A lower bound worked in full for HON⁺ with O–H at 1.2 Å, (3e, 3o)

The model geometry is Cs, with these bond lengths in Å: N–O 1.17; O–H 1.03. Angle: H–O–N 119°. From there O–H is set to 1.2 Å, the pieces moving rigidly. H is the Coulomb Hamiltonian of 3 electrons in the 3 natural orbitals of a ²A′ CASSCF/def2-TZVP solution, with 6 inner orbitals (5 a′, 1 a″) kept full.

Orbitals (Cs labels; main atomic weights):
1 (a′): σ(O–H); O 2p 62%, H 1s 20%
2 (a′): in-plane π*(N–O); N 2p 84%
3 (a′): σ*(O–H); H 1s 64%, O 2p 19%

With E_pq = Σ_σ a†_pσ a_qσ, and leaving out the constant energy of the nuclei and inner orbitals, H = Σ h_pq E_pq + ½ Σ (pq|rs)(E_pq E_rs − δ_qr E_ps). The integrals below, rounded to whole millihartrees (mEh), define this finite model, whose lower bounds say nothing about the continuum. Those not related to them by permutation symmetry are zero.
h₁₁ = −2324, h₂₂ = −1633, h₃₃ = −1397, h₁₂ = 11, h₁₃ = 200, h₂₃ = 11
(11|11) = 726, (22|22) = 657, (33|33) = 748, (11|22) = 420, (11|33) = 692, (22|33) = 372
(12|12) = 55, (13|13) = 193, (23|23) = 42
(11|12) = 74, (11|13) = −134, (11|23) = 1, (12|22) = −83, (12|23) = 31, (12|33) = 97, (13|22) = −41, (13|23) = 62, (13|33) = −66, (22|23) = −68, (23|33) = 41

Enclose its lowest doublet energy E by a trial state and a certificate short enough to check.

Energy bounds are rounded outwards (lower ones down, upper ones up), and floors on eigenvalues and the certificate's constant are rounded down. Gaps come from the printed energies.

The determinant Φ with occupations |210⟩ has E₀ = 2h₁₁ + h₂₂ + (11|11) + 2(11|22) − (12|12) = −4770. These orthogonal functions have its spin:
E₃₁²Φ/2, with coupling to Φ (13|13) = 193, lies −2h₁₁ + 2h₃₃ − (11|11) + (33|33) − 2(11|22) + 2(22|33) + (12|12) − (23|23) = 1793 above it
E₃₁E₃₂Φ, with coupling to Φ (13|23) = 62, lies −h₁₁ − h₂₂ + 2h₃₃ − (11|11) + (33|33) − 2(11|22) + 2(11|33) + (12|12) − (13|13) = 1591 above it
E₂₁E₃₂Φ, with squared norm 2 and coupling to Φ −h₁₃ − (11|13) + 2(12|23) − (13|22) = 37
On Φ and these, H − E₀ has the lower triangle [0; 193, 1793; 62, −143, 1591; 37, −124, 53, 1675]. The coefficients 1, −0.11, −0.05, −0.03 give E ≤ −4770 − 25.9321/1.0164 ≤ −4795.51. Full CI, which is numerically exact, gives E ≤ −4796.166, so the correlation energy E₀ − E is 26.166 mEh.

On 3 electrons, H is a sum over pairs of K = (h + h′)/2 + v, where h and h′ act on the pair's two electrons and v is their repulsion. A doublet has on average 1.5 singlet and 1.5 triplet pairs. Each costs at least K's lowest eigenvalue for its spin (the D condition). The normalized pair 11 has 2×(−2324)/2 + 726 = −1598.0, and 12 has (−2324 − 1633)/2 + 420 ± 55. Here are K's blocks, as rounded lower triangles, each with a floor on its eigenvalues that was proved by exact elimination.
Singlet 11, 12, 13, 22, 23, 33: [−1598.0; 112.4, −1503.5; −48.1, 6.5, −975.5; 55.0, −109.6, 43.8, −976.0; 0, 90.0, 164.5, −88.4, −1101.0; 193.0, 87.7, 48.1, 42.0, 65.8, −649.0] ≥ −1705.2
Triplet 12, 13, 23: [−1613.5; 6.5, −1361.5; −28.0, 40.5, −1185.0] ≥ −1615.7
So E ≥ −1.5×1705.2 − 1.5×1615.7 ≥ −4981.4, a gap of 708% of the correlation energy.

Holes give the Q condition. The full shell has the Fock elements F₁₁ = −2324 + 726 + 2×420 − 55 + 2×692 − 193 = 378, F₂₂ = −1633 + 657 + 2×420 − 55 + 2×372 − 42 = 511, F₃₃ = −1397 + 748 + 2×692 − 193 + 2×372 − 42 = 1244, F₁₂ = 134, F₁₃ = −113 and F₂₃ = −14, and the energy tr(h + F) = −3221. Its 3 holes have −F for h and the same repulsion, and form 1.5 singlet and 1.5 triplet pairs.
Singlet 11, 12, 13, 22, 23, 33: [348.0; 9.9, 30.5; −109.6, 8.0, 74.0; 55.0, −212.1, 43.8, 146.0; 0, 46.5, 92.0, −86.3, −463.5; 193.0, 87.7, −13.4, 42.0, 67.9, −496.0] ≥ −595.4
Triplet 12, 13, 23: [−79.5; 8.0, −312.0; 15.5, −32.0, −547.5] ≥ −552.4
So E ≥ −3221 − 1.5×595.4 − 1.5×552.4 = −4942.7, a gap of 560%.

Subtracting squares first does better. Let γ_pq = ⟨E_pq⟩ and Γ_pq,rs = Σ_στ ⟨a†_pσ a†_qτ a_sτ a_rσ⟩ = Γ_qp,sr = Γ_rs,pq in a real state, so that ⟨H⟩ = Σ h_pq γ_pq + ½ Σ (pr|qs) Γ_pq,rs. ‖B‖² is ⟨B†B⟩ summed over any spin components, P†_pq = a†_p↑a†_q↓ + a†_q↑a†_p↓ (one term if p = q), and σ_pq = a†_p σ a_q with Pauli's matrices.
s₁ = ‖P†₁₁ + 0.55P†₁₂ + 0.35P†₁₃ + 0.14P†₃₃‖² = 1.8696 − 1.425γ₁₁ − 0.3025γ₂₂ − 0.1421γ₃₃ − 1.1γ₁₂ − 0.798γ₁₃ − 0.385γ₂₃ + 0.5Γ₁₁,₁₁ + 0.3025Γ₁₂,₁₂ + 0.3025Γ₁₂,₂₁ + 0.1225Γ₁₃,₁₃ + 0.1225Γ₁₃,₃₁ + 0.0098Γ₃₃,₃₃ + 1.1Γ₁₁,₁₂ + 0.7Γ₁₁,₁₃ + 0.14Γ₁₁,₃₃ + 0.385Γ₁₂,₁₃ + 0.385Γ₁₂,₃₁ + 0.154Γ₁₂,₃₃ + 0.098Γ₁₃,₃₃
s₂ = ‖P†₁₃ − 0.31P†₁₁ − 0.07P†₁₂ − 0.04P†₃₃‖² = 2.1075 − 1.101γ₁₁ − 0.0049γ₂₂ − 1.0016γ₃₃ − 0.0434γ₁₂ + 0.7γ₁₃ + 0.14γ₂₃ + 0.04805Γ₁₁,₁₁ + 0.0049Γ₁₂,₁₂ + 0.0049Γ₁₂,₂₁ + Γ₁₃,₁₃ + Γ₁₃,₃₁ + 0.0008Γ₃₃,₃₃ + 0.0434Γ₁₁,₁₂ − 0.62Γ₁₁,₁₃ + 0.0124Γ₁₁,₃₃ − 0.14Γ₁₂,₁₃ − 0.14Γ₁₂,₃₁ + 0.0056Γ₁₂,₃₃ − 0.08Γ₁₃,₃₃
s₃ = ‖P†₂₂ − 0.36P†₁₂ + 0.15P†₁₁ − 0.03P†₂₃‖² = 1.2835 − 0.1521γ₁₁ − 1.1305γ₂₂ − 0.0009γ₃₃ + 0.828γ₁₂ − 0.0216γ₁₃ + 0.06γ₂₃ + 0.01125Γ₁₁,₁₁ + 0.1296Γ₁₂,₁₂ + 0.1296Γ₁₂,₂₁ + 0.5Γ₂₂,₂₂ + 0.0009Γ₂₃,₂₃ + 0.0009Γ₂₃,₃₂ − 0.108Γ₁₁,₁₂ + 0.15Γ₁₁,₂₂ − 0.009Γ₁₁,₂₃ − 0.72Γ₁₂,₂₂ + 0.0216Γ₁₂,₂₃ + 0.0216Γ₁₂,₃₂ − 0.06Γ₂₂,₂₃
s₄ = ‖σ₁₃ − 0.11σ₃₁ − 0.06σ₃₂ − 0.05σ₂₂‖² = 0.0363γ₁₁ + 0.0183γ₂₂ + 3γ₃₃ + 0.0396γ₁₂ − 2.0242Γ₁₃,₁₃ − 1.0121Γ₁₃,₃₁ − 0.0075Γ₂₂,₂₂ − 0.0072Γ₂₃,₂₃ − 0.0036Γ₂₃,₃₂ + 0.66Γ₁₁,₃₃ + 0.178Γ₁₂,₂₃ + 0.089Γ₁₂,₃₂ + 0.36Γ₁₂,₃₃ − 0.0264Γ₁₃,₂₃ − 0.0132Γ₁₃,₃₂ − 0.018Γ₂₂,₂₃

In ⟨H⟩ − 98.5s₁ − 337.9s₂ − 295.7s₃ − 209.8s₄, these coefficients change:
constant: −1.8696×98.5 − 2.1075×337.9 − 1.2835×295.7 ≥ −1275.82
γ₁₁: −2324 + 1.425×98.5 + 1.101×337.9 + 0.1521×295.7 − 0.0363×209.8 ≈ −1774.25
γ₂₂: −1633 + 0.3025×98.5 + 0.0049×337.9 + 1.1305×295.7 − 0.0183×209.8 ≈ −1271.1
γ₃₃: −1397 + 0.1421×98.5 + 1.0016×337.9 + 0.0009×295.7 − 3×209.8 ≈ −1673.7
γ₁₂: 22 + 1.1×98.5 + 0.0434×337.9 − 0.828×295.7 − 0.0396×209.8 ≈ −108.13
γ₁₃: 400 + 0.798×98.5 − 0.7×337.9 + 0.0216×295.7 ≈ 248.46
γ₂₃: 22 + 0.385×98.5 − 0.14×337.9 − 0.06×295.7 ≈ −5.13
Γ₁₁,₁₁: 363 − 0.5×98.5 − 0.04805×337.9 − 0.01125×295.7 ≈ 294.19
Γ₁₂,₁₂: 420 − 0.3025×98.5 − 0.0049×337.9 − 0.1296×295.7 ≈ 350.23
Γ₁₂,₂₁: 55 − 0.3025×98.5 − 0.0049×337.9 − 0.1296×295.7 ≈ −14.77
Γ₁₃,₁₃: 692 − 0.1225×98.5 − 337.9 + 2.0242×209.8 ≈ 766.71
Γ₁₃,₃₁: 193 − 0.1225×98.5 − 337.9 + 1.0121×209.8 ≈ 55.37
Γ₂₂,₂₂: 328.5 − 0.5×295.7 + 0.0075×209.8 ≈ 182.22
Γ₂₃,₂₃: 372 − 0.0009×295.7 + 0.0072×209.8 ≈ 373.24
Γ₂₃,₃₂: 42 − 0.0009×295.7 + 0.0036×209.8 ≈ 42.49
Γ₃₃,₃₃: 374 − 0.0098×98.5 − 0.0008×337.9 ≈ 372.76
Γ₁₁,₁₂: 148 − 1.1×98.5 − 0.0434×337.9 + 0.108×295.7 ≈ 56.92
Γ₁₁,₁₃: −268 − 0.7×98.5 + 0.62×337.9 ≈ −127.45
Γ₁₁,₂₂: 55 − 0.15×295.7 ≈ 10.65
Γ₁₁,₂₃: 0.009×295.7 ≈ 2.66
Γ₁₁,₃₃: 193 − 0.14×98.5 − 0.0124×337.9 − 0.66×209.8 ≈ 36.55
Γ₁₂,₁₃: 2 − 0.385×98.5 + 0.14×337.9 ≈ 11.38
Γ₁₂,₂₂: −166 + 0.72×295.7 ≈ 46.9
Γ₁₂,₂₃: 62 − 0.0216×295.7 − 0.178×209.8 ≈ 18.27
Γ₁₂,₃₁: −0.385×98.5 + 0.14×337.9 ≈ 9.38
Γ₁₂,₃₂: −82 − 0.0216×295.7 − 0.089×209.8 ≈ −107.06
Γ₁₂,₃₃: 124 − 0.154×98.5 − 0.0056×337.9 − 0.36×209.8 ≈ 31.41
Γ₁₃,₂₃: 194 + 0.0264×209.8 ≈ 199.54
Γ₁₃,₃₂: 124 + 0.0132×209.8 ≈ 126.77
Γ₁₃,₃₃: −132 − 0.098×98.5 + 0.08×337.9 ≈ −114.62
Γ₂₂,₂₃: −136 + 0.06×295.7 + 0.018×209.8 ≈ −114.48
Sharing each, unrounded, among its equal moments gives new integrals, and a new K.
Singlet 11, 12, 13, 22, 23, 33: [−1185.87; 2.02, −1187.22; −2.28, 9.10, −901.89; 10.65, −5.06, 43.84, −906.65; 1.88, 17.72, 136.12, −82.76, −1056.66; 36.55, 22.21, 6.79, 42.00, 56.17, −928.17] ≥ −1191.45
Triplet 12, 13, 23: [−1157.67; −0.28, −1012.63; 0.55, 9.35, −1141.64] ≥ −1157.70
So E ≥ −1275.82 − 1.5×1191.45 − 1.5×1157.70 ≥ −4799.55, a gap of 13%, and with the short trial state −4799.55 ≤ E ≤ −4795.51.

What each square buys, with the weights optimized afresh each time:
square | E ≥ with those up to it | E ≥ with all but it
s₁ | −4918.1 | −4838.1
s₂ | −4874.7 | −4915.1
s₃ | −4833.5 | −4874.7
s₄ | −4799.6 | −4833.5

A semidefinite program over all squares of aa, a†a† and a†a (DQG) certifies −4796.798 (a gap of 2.4%, in 0.01 s). Adding T1 and T2′, the sums of two squares of cubic operators whose three-electron terms cancel, gives −4796.167 (exact but for rounding).